Forces and potentials from energy bounds for ¹Σ⁺, ³Σ⁺ and ³Π in OB¹¹⁺ at R = 0.3 bohr

Two electrons move in the continuum around fixed nuclei: O and B are a distance R apart, where R = 0.3. In atomic units Ĥ = h₁ + h₂ + 1/r₁₂, with h = −∇²/2 − 8/r_O − 5/r_B. Energies omit the nuclear repulsion, 40/0.3 ≈ 133.333. The point group is C∞v, of whose rotations about the z axis only multiples of 45° are used to sort the states. In each of the sectors ¹Σ⁺ (totally symmetric), ³Σ⁺ and ³Π (transforming like x), the levels are E₀ ≤ E₁ ≤ …, with each multiplet counted once. What does an enclosure of E₀ prove about the exact state?

Bounds are rounded outwards (lower ones and ρ down, upper ones up), and the factor 2λ + 2c − s is rounded up. Relative widths come from the printed numbers.

Certified lower bounds on the levels of h include −49.937 (1σ), −26.917 (2σ), −18.367 (1π), −15.775 (3σ), −10.590 (4σ), −9.557 (2π) and −8.564 (3π). Their sums bound the levels of Ĥ, as the repulsion is positive. Bazley's projection, 1/r₁₂ ≥ (Q r₁₂ Q)⁻¹ with Q spanned by the pairs of 37 orbitals, restores part of it:

sector | some low configurations without repulsion | Bazley's E₀ ≥ | Bazley's E₁ ≥
¹Σ⁺ | (1σ)² −99.874, 1σ 2σ −76.854, 1σ 3σ −65.712 | −95.466 | −73.272
³Σ⁺ | 1σ 2σ −76.854, 1σ 3σ −65.712, 1σ 4σ −60.527 | −74.303 | −63.948
³Π | 1σ 1π −68.304, 1σ 2π −59.494, 1σ 3π −58.501 | −66.107 | −58.135

A normalized ψ of K correlated Gaussians has λ = ⟨Ĥ⟩ and r = (Ĥ − λ)ψ. Even with half its kinetic energy, h is certified to stay above −83. So with T the electrons' kinetic energy and any s > 0, Ĥ + c ≥ (T + s)/2 for c = 166 + s/2. Given ρ ≤ E₁ and μ ≥ ⟨r|(Ĥ + c)⁻¹|r⟩, the weighted Temple inequality bounds λ − E₀ by ε = μ(ρ + c)/(ρ − λ). Where Bazley's bound on E₀ is closer, ε is the distance to that. The part χ of ψ orthogonal to the exact state lies above ρ and has ⟨χ|Ĥ − E₀|χ⟩ ≤ ε, so ‖χ‖² ≤ b = ε/(ρ − λ) and ⟨χ|T|χ⟩ ≤ τ = 2ε + (2λ + 2c − s)b. By hydrogen's inequality ⟨χ|1/r|χ⟩ ≤ ‖χ‖‖∇χ‖, its 1/r₁₂ is at most √(bτ), and its Σ1/r over both electrons twice that. For an operator A ≥ 0, √⟨A⟩ obeys the triangle inequality, so the exact mean lies between the two values (√⟨ψ|A|ψ⟩ ± √⟨χ|A|χ⟩)², once the larger is divided by 1 − b. Each step is rounded outwards, with μ covering the rounding of λ, and each ± has one more unit in its last digit for the rounding of the root before it.

¹Σ⁺ has ρ = −73.28, s = 50 and c = 191. Some smaller bases give:

K | λ | μ | ε | b | τ | √(T in ψ) ± √τ | exact T
32 | −95.0591 | 0.00926 | 0.0501 | 0.00231 | 0.428 | 7.780 ± 0.656 | [50, 72]
64 | −95.06242 | 0.000826 | 0.00447 | 0.000206 | 0.0382 | 7.780 ± 0.197 | [57.5, 63.7]
128 | −95.062702 | 5.94×10⁻⁵ | 0.000322 | 1.48×10⁻⁵ | 0.00275 | 7.7798 ± 0.0526 | [59.7, 61.4]

At K = 256 (54 s), λ = −95.0627203 and μ = 7.58×10⁻⁶. Rounding up, ε = 0.0000410, b = 0.0000410/21.7827203 = 1.89×10⁻⁶, τ = 2·0.0000410 + 141.88·1.89×10⁻⁶ = 0.000351 and √(bτ) = 2.58×10⁻⁵.

A | mean in ψ | its root ± √(bound in χ) | exact mean | relative width
T | 60.52471 | 7.7798 ± 0.0189 | [60.23, 60.82] | 0.97%
1/r₁₂ | 4.666913 | 2.16030 ± 0.00509 | [4.644, 4.689] | 0.96%
Σ1/r_O | 14.818121 | 3.84943 ± 0.00720 | [14.76, 14.88] | 0.81%
Σ1/r_B | 8.341875 | 2.88823 ± 0.00720 | [8.300, 8.384] | 1.0%

³Σ⁺ has ρ = −63.95, s = 50 and c = 191. Some smaller bases give:

K | λ | μ | ε | b | τ | √(T in ψ) ± √τ | exact T
32 | −74.234 | 0.0217 | 0.069 | 0.00671 | 1.37 | 7.79 ± 1.19 | [43, 82]
64 | −74.2427 | 0.00189 | 0.0234 | 0.00228 | 0.466 | 7.794 ± 0.684 | [50, 73]
128 | −74.24346 | 0.000153 | 0.00189 | 0.000184 | 0.0376 | 7.794 ± 0.195 | [57.7, 63.9]

At K = 256 (52 s), λ = −74.243517 and μ = 2.53×10⁻⁵. Rounding up, ε = 0.000313, b = 0.000313/10.293517 = 3.05×10⁻⁵, τ = 2·0.000313 + 183.52·3.05×10⁻⁵ = 0.00623 and √(bτ) = 0.000436.

A | mean in ψ | its root ± √(bound in χ) | exact mean | relative width
T | 60.74571 | 7.7940 ± 0.0791 | [59.5, 62.0] | 4.1%
1/r₁₂ | 2.57104 | 1.6034 ± 0.0210 | [2.50, 2.64] | 5.4%
Σ1/r_O | 11.43368 | 3.3814 ± 0.0297 | [11.23, 11.64] | 3.6%
Σ1/r_B | 9.21816 | 3.0361 ± 0.0297 | [9.03, 9.40] | 4.0%

³Π has ρ = −58.14, s = 50 and c = 191 (its Gaussians also reach ³Φ, which Bazley's bound puts above −54.444). Some smaller bases give:

K | λ | μ | ε | b | τ | √(T in ψ) ± √τ | exact T
32 | −66.043 | 0.00808 | 0.064 | 0.00810 | 1.75 | 6.73 ± 1.34 | [29, 66]
64 | −66.0469 | 0.00121 | 0.0204 | 0.00259 | 0.559 | 6.728 ± 0.749 | [35, 57]
128 | −66.04733 | 0.000275 | 0.00463 | 0.000586 | 0.127 | 6.728 ± 0.358 | [40.5, 50.3]

At K = 256 (72 s), λ = −66.04740 and μ = 7.96×10⁻⁵. Rounding up, ε = 0.00134, b = 0.00134/7.90740 = 0.000170, τ = 2·0.00134 + 199.91·0.000170 = 0.0367 and √(bτ) = 0.00250.

A | mean in ψ | its root ± √(bound in χ) | exact mean | relative width
T | 45.2603 | 6.728 ± 0.193 | [42.7, 48.0] | 12%
1/r₁₂ | 2.20394 | 1.4846 ± 0.0501 | [2.05, 2.36] | 14%
Σ1/r_O | 10.14141 | 3.1846 ± 0.0709 | [9.69, 10.61] | 9.1%
Σ1/r_B | 6.47607 | 2.5448 ± 0.0709 | [6.12, 6.85] | 11%

The total energy E is E₀ ∈ [λ − ε, λ] plus the centres' own [133.3333, 133.3334]. The virial theorem gives the force on a uniform stretch, −R dE/dR = E + ⟨T⟩:

state | E | E + ⟨T⟩ | dE/dR | the frame tends to
¹Σ⁺ | [38.2705, 38.2707] | [98.5005, 99.0907] | [−330.4, −328.3] | expand
³Σ⁺ | [59.0894, 59.0899] | [118.5894, 121.0899] | [−403.7, −395.2] | expand
³Π | [67.2845, 67.2860] | [109.9845, 115.2860] | [−385, −366] | expand

The exact means are ordered (with overlapping ones in braces) as follows.
T: ³Π < {³Σ⁺, ¹Σ⁺}
1/r₁₂: ³Π < ³Σ⁺ < ¹Σ⁺
Σ1/r_O: ³Π < ³Σ⁺ < ¹Σ⁺
Σ1/r_B: ³Π < ¹Σ⁺ < ³Σ⁺